Four strictly correlated dipoles in a row of three model atoms

On a continuous line, the density ρ is a sum of normalized peaks, with weights 1.9 for exp(−|x|), 1 for exp(−2|x − 3|) and 1.1 for exp(−|x − 7|). Pairs at distance d repel with w = 1/d³. V is the least mean repulsion of any plan, a joint distribution of the four positions with density ρ.

Bounds on the repulsion are rounded outwards (lower ones down, upper ones up), but the terms of a sum to the nearest. Gaps come from the printed numbers.

Let N(x) be the mean number to the left of x. For falling, convex w, Seidl's plan is optimal (Colombo, De Pascale and Di Marino): draw t uniformly from (0, 1), and put the dipoles where N(x) = t, t + 1, t + 2 and t + 3. It keeps the count in every interval as steady as whole numbers allow. Here the dipoles' territories meet at x = 0.05, 2.47 and 5.38.

To bound its energy, cut t into K equal slices. Since w is convex, a pair's mean repulsion in a slice is at least w at its mean distance (Jensen), and at most the chord of w there, drawn across all distances that the positions' ranges allow (w at the least, if they are unbounded). For K = 5, with the chords from unrounded positions:
t | ranges of the positions | mean positions | repulsion ≥ | ≤
0 to 0.2 | −∞ to −1.56, 0.05 to 0.30, 2.47 to 2.82, 5.38 to 6.40 | −2.56, 0.17, 2.66, 5.97 | 0.0491 + 0.0070 + 0.0016 + 0.0648 + 0.0051 + 0.0276 ≥ 0.155 | 0.370
0.2 to 0.4 | −1.56 to −0.87, 0.30 to 0.63, 2.82 to 3.04, 6.40 to 6.91 | −1.173, 0.457, 2.934, 6.675 | 0.2309 + 0.0144 + 0.0021 + 0.0658 + 0.0042 + 0.0191 ≥ 0.336 | 0.501
0.4 to 0.6 | −0.87 to −0.46, 0.63 to 1.11, 3.04 to 3.29, 6.91 to 7.32 | −0.650, 0.854, 3.154, 7.103 | 0.2939 + 0.0182 + 0.0021 + 0.0822 + 0.0041 + 0.0162 ≥ 0.416 | 0.609
0.6 to 0.8 | −0.46 to −0.17, 1.11 to 1.83, 3.29 to 3.80, 7.32 to 8.01 | −0.31, 1.45, 3.51, 7.63 | 0.1834 + 0.0179 + 0.0020 + 0.1144 + 0.0042 + 0.0143 ≥ 0.336 | 0.521
0.8 to 1 | −0.17 to 0.05, 1.83 to 2.47, 3.80 to 5.38, 8.01 to ∞ | −0.058, 2.184, 4.484, 9.013 | 0.0887 + 0.0107 + 0.0013 + 0.0822 + 0.0031 + 0.0108 ≥ 0.196 | 0.438

Averaging over the slices, with the last upper bound standing for V in gap/V:
K | V ≥ | V ≤ | gap/V | time
1 | 0.244 | no bound | – | 0.01 s
2 | 0.248 | 3.222 | 996% | 0.02 s
5 | 0.2878 | 0.4878 | 67% | 0.03 s
20 | 0.2977 | 0.3087 | 3.7% | 0.1 s
100 | 0.29839 | 0.29888 | 0.16% | 0.5 s
500 | 0.2984346 | 0.2984576 | 0.0077% | 2 s

The dual certificate is the Kantorovich potential u, whose slope at x is the leftward force from the other dipoles when one is at x. With u(−∞) = 0, uncertified and from unrounded positions:
x | ρ | N(x) | the others | u′ | u
−4 | 0.017 | 0.017 | 0.1, 2.5, 5.5 | 0.013 | 0.020
−3 | 0.047 | 0.047 | 0.1, 2.6, 5.7 | 0.036 | 0.042
−2 | 0.13 | 0.129 | 0.2, 2.7, 6.1 | 0.134 | 0.114
−1 | 0.35 | 0.350 | 0.5, 3.0, 6.8 | 0.549 | 0.419
0 | 0.95 | 0.952 | 2.4, 4.9, 9.4 | 0.103 | 0.868
1 | 0.37 | 1.561 | −0.5, 3.2, 7.2 | −0.428 | 0.562
2 | 0.27 | 1.843 | −0.1, 4.0, 8.3 | 0.040 | 0.420
3 | 1.1 | 2.363 | −1.0, 0.6, 6.8 | −0.083 | 0.387
4 | 0.18 | 2.842 | −0.1, 2.0, 8.3 | −0.188 | 0.225
5 | 0.099 | 2.959 | 0.0, 2.4, 9.6 | −0.061 | 0.109
6 | 0.21 | 3.099 | −2.3, 0.2, 2.7 | −0.028 | 0.067
7 | 0.55 | 3.449 | −0.8, 0.7, 3.1 | −0.016 | 0.046
8 | 0.20 | 3.797 | −0.2, 1.8, 3.8 | −0.012 | 0.033
9 | 0.075 | 3.925 | 0.0, 2.3, 4.7 | −0.010 | 0.021
10 | 0.027 | 3.973 | 0.0, 2.4, 5.1 | −0.007 | 0.013
11 | 0.010 | 3.990 | 0.0, 2.4, 5.3 | −0.004 | 0.008

Moving the peaks, with their shapes fixed (K = 200):
centres | V ≥ | V ≤
0, 1.5, 3.5 | 1.26070 | 1.26101
0, 2.25, 5.25 | 0.51720 | 0.51738
0, 4.5, 10.5 | 0.18950 | 0.18962
0, 6, 14 | 0.16693 | 0.16705